Matching powers in a factorization for a particle on the 3-sphere

(a) A particle on the unit 3-sphere has H = −∇² + V with V = −3 cos θ − (23/2) cos²θ − 6 cos³θ − cos⁴θ (ħ²/2m = 1), where θ is the angle from a pole. E₀ is its lowest energy. Choose the factorization so as to cancel as much of V as possible. Does it give E₀ exactly?
(b) As in (a), with V = −(45/4) cos²θ − 9 cos³θ − (9/4) cos⁴θ.
(c) As in (a), with V = 9 cos θ − (23/2) cos²θ − 18 cos³θ − 9 cos⁴θ.

Bounds are rounded outwards (lower ones down, upper ones up). Gaps and percentages come from the rounded numbers as printed.

(a) The ground state has no node, so work among functions of θ alone. Here ∇²ψ = ψ″ + 2ψ′ cot θ, with weight sin²θ. With c = cos θ ∈ [−1, 1], V = −c⁴ − 6c³ − 23c²/2 − 3c.

For real W(θ), integrating ‖ψ′ + Wψ‖² by parts gives H = A†A + U, with A = d/dθ + W and U = V + div W − W², where div W = W′ + 2W cot θ. As A†A ≥ 0, E₀ ≥ inf U, and a number lies under U if the difference can be written with no negative term. Take W = (ac + b) sin θ, and cancel the coefficients in U of
  c⁴: a² − 1 = 0, take a = 1
  c³: 2ab − 6 = 2b − 6 = 0, so b = 3

With W = (c + 3) sin θ,
  div W = 4c² + 9c − 1 and W² = −c⁴ − 6c³ − 8c² + 6c + 9
  U = c²/2 − 10
  U + 10 = c²/2 ≥ 0
so E₀ ≥ −10, though not with equality, as U isn't constant.

It pays to cancel less. For W = (21c/20 + 29/10) sin θ,
  div W = 21c²/5 + 87c/10 − 21/20 and W² = −441c⁴/400 − 609c³/100 − 2923c²/400 + 609c/100 + 841/100
  U = 41c⁴/400 + 9c³/100 + 3c²/400 − 39c/100 − 473/50
  U + 155/16 = (41/400)(c² + 18c/41 − 1)² + (9/50)(c − 5/6)² + 209c²/16400 ≥ 0
so E₀ ≥ −155/16 > −9.688.

Upper bound. The mean energy of any trial state is at least E₀. Take ψ = 1 + 2c, so that ψ′ = −2 sin θ. Averaging over the normalized measure, ⟨cⁿ⁺²⟩/⟨cⁿ⟩ = (n + 1)/(n + 4) and odd moments vanish, so ⟨c²⟩ = 1/4, ⟨c⁴⟩ = 1/8 and ⟨c⁶⟩ = 5/64. Then
  norm = ⟨4c² + 4c + 1⟩ = 1 + 1 = 2
  kinetic = ⟨−4c² + 4⟩ = −1 + 4 = 3
  potential = ⟨−4c⁶ − 28c⁵ − 71c⁴ − 64c³ − 47c²/2 − 3c⟩ = −5/16 − 71/8 − 47/8 = −241/16
and E₀ ≤ (3 − 241/16)/2 = −193/32 < −6.031.

A more flexible state does better. Take ψ = 1 + 6c + 8c², so that ψ′ = (−16c − 6) sin θ. With ⟨c⁸⟩ = 7/128 as well,
  norm = ⟨64c⁴ + 96c³ + 52c² + 12c + 1⟩ = 8 + 13 + 1 = 22
  kinetic = ⟨−256c⁴ − 192c³ + 220c² + 192c + 36⟩ = −32 + 55 + 36 = 59
  potential = ⟨−64c⁸ − 480c⁷ − 1364c⁶ − 1620c⁵ − 959c⁴ − 300c³ − 95c²/2 − 3c⟩ = −7/2 − 1705/16 − 959/8 − 95/8 = −3869/16
and E₀ ≤ (59 − 3869/16)/22 = −2925/352 < −8.309.

So −9.688 ≤ E₀ ≤ −8.309, a gap of 12% of the zero-point energy (11.8). Numerically (uncertified) E₀ ≈ −9.6642. On the same scale the lower bounds −10.000 and −9.688 miss it by 2.8% and 0.20%, and the upper bounds −6.031 and −8.309 by 31% and 11%.

(b) With c = cos θ ∈ [−1, 1], V = −9c⁴/4 − 9c³ − 45c²/4.

Take W = (ac + b) sin θ, and cancel the coefficients in U of
  c⁴: a² − 9/4 = 0, take a = 3/2
  c³: 2ab − 9 = 3b − 9 = 0, so b = 3

With W = (3c/2 + 3) sin θ,
  div W = 6c² + 9c − 3/2 and W² = −9c⁴/4 − 9c³ − 27c²/4 + 9c + 9
  U = 3c²/2 − 21/2
  U + 21/2 = 3c²/2 ≥ 0
so E₀ ≥ −21/2 = −10.5, though not with equality, as U isn't constant.

It pays to cancel less. For W = (8c/5 + 11/4) sin θ,
  div W = 32c²/5 + 33c/4 − 8/5 and W² = −64c⁴/25 − 44c³/5 − 2001c²/400 + 44c/5 + 121/16
  U = 31c⁴/100 − c³/5 + 61c²/400 − 11c/20 − 733/80
  U + 949/100 = (31/100)(c² − 10c/31 − 1/2)² + (169/400)(c − 10/13)² + 6c²/775 ≥ 0
so E₀ ≥ −949/100 = −9.49.

Upper bound. Take ψ = 1 + 2c, so that ψ′ = −2 sin θ. Averaging over the normalized measure, ⟨cⁿ⁺²⟩/⟨cⁿ⟩ = (n + 1)/(n + 4) and odd moments vanish, so ⟨c²⟩ = 1/4, ⟨c⁴⟩ = 1/8 and ⟨c⁶⟩ = 5/64. Then
  norm = ⟨4c² + 4c + 1⟩ = 1 + 1 = 2
  kinetic = ⟨−4c² + 4⟩ = −1 + 4 = 3
  potential = ⟨−9c⁶ − 45c⁵ − 333c⁴/4 − 54c³ − 45c²/4⟩ = −45/64 − 333/32 − 45/16 = −891/64
and E₀ ≤ (3 − 891/64)/2 = −699/128 < −5.46.

A more flexible state does better. Take ψ = 1 + 7c + 10c², so that ψ′ = (−20c − 7) sin θ. With ⟨c⁸⟩ = 7/128 as well,
  norm = ⟨100c⁴ + 140c³ + 69c² + 14c + 1⟩ = 25/2 + 69/4 + 1 = 123/4
  kinetic = ⟨−400c⁴ − 280c³ + 351c² + 280c + 49⟩ = −50 + 351/4 + 49 = 347/4
  potential = ⟨−225c⁸ − 1215c⁷ − 10161c⁶/4 − 4455c⁵/2 − 1809c⁴/2 − 333c³/2 − 45c²/4⟩ = −1575/128 − 50805/256 − 1809/16 − 45/16 = −83619/256
and E₀ ≤ (347/4 − 83619/256)/(123/4) = −61411/7872 < −7.80.

So −9.49 ≤ E₀ ≤ −7.80, a gap of 13% of the zero-point energy (13.0). Numerically (uncertified) E₀ ≈ −9.462. On the same scale the lower bounds −10.50 and −9.49 miss it by 8.0% and 0.22%, and the upper bounds −5.46 and −7.80 by 31% and 13%.

(c) With c = cos θ ∈ [−1, 1], V = −9c⁴ − 18c³ − 23c²/2 + 9c.

Take W = (ac + b) sin θ, and cancel the coefficients in U of
  c⁴: a² − 9 = 0, take a = 3
  c³: 2ab − 18 = 6b − 18 = 0, so b = 3

With W = (3c + 3) sin θ,
  div W = 12c² + 9c − 3 and W² = −9c⁴ − 18c³ + 18c + 9
  U = c²/2 − 12
  U + 12 = c²/2 ≥ 0
so E₀ ≥ −12, though not with equality, as U isn't constant.

It pays to cancel less. For W = (46c/15 + 29/10) sin θ,
  div W = 184c²/15 + 87c/10 − 46/15 and W² = −2116c⁴/225 − 1334c³/75 + 179c²/180 + 1334c/75 + 841/100
  U = 91c⁴/225 − 16c³/75 − 41c²/180 − 13c/150 − 3443/300
  U + 233/20 = (91/225)(c² − 24c/91 − 1/2)² + (841/6500)(c − 65/87)² + 1307c²/68250 ≥ 0
so E₀ ≥ −233/20 = −11.65.

Upper bound. Take ψ = 1 + 58c, so that ψ′ = −58 sin θ. Averaging over the normalized measure, ⟨cⁿ⁺²⟩/⟨cⁿ⟩ = (n + 1)/(n + 4) and odd moments vanish, so ⟨c²⟩ = 1/4, ⟨c⁴⟩ = 1/8 and ⟨c⁶⟩ = 5/64. Then
  norm = ⟨3364c² + 116c + 1⟩ = 841 + 1 = 842
  kinetic = ⟨−3364c² + 3364⟩ = −841 + 3364 = 2523
  potential = ⟨−30276c⁶ − 61596c⁵ − 40783c⁴ + 28924c³ + 2065c²/2 + 9c⟩ = −37845/16 − 40783/8 + 2065/8 = −115281/16
and E₀ ≤ (2523 − 115281/16)/842 < −5.56.

So −11.65 ≤ E₀ ≤ −5.56, a gap of 34% of the zero-point energy (17.9). Numerically (uncertified) E₀ ≈ −11.622. On the same scale the lower bounds −12.00 and −11.65 miss it by 2.1% and 0.16%, and the upper by 34%.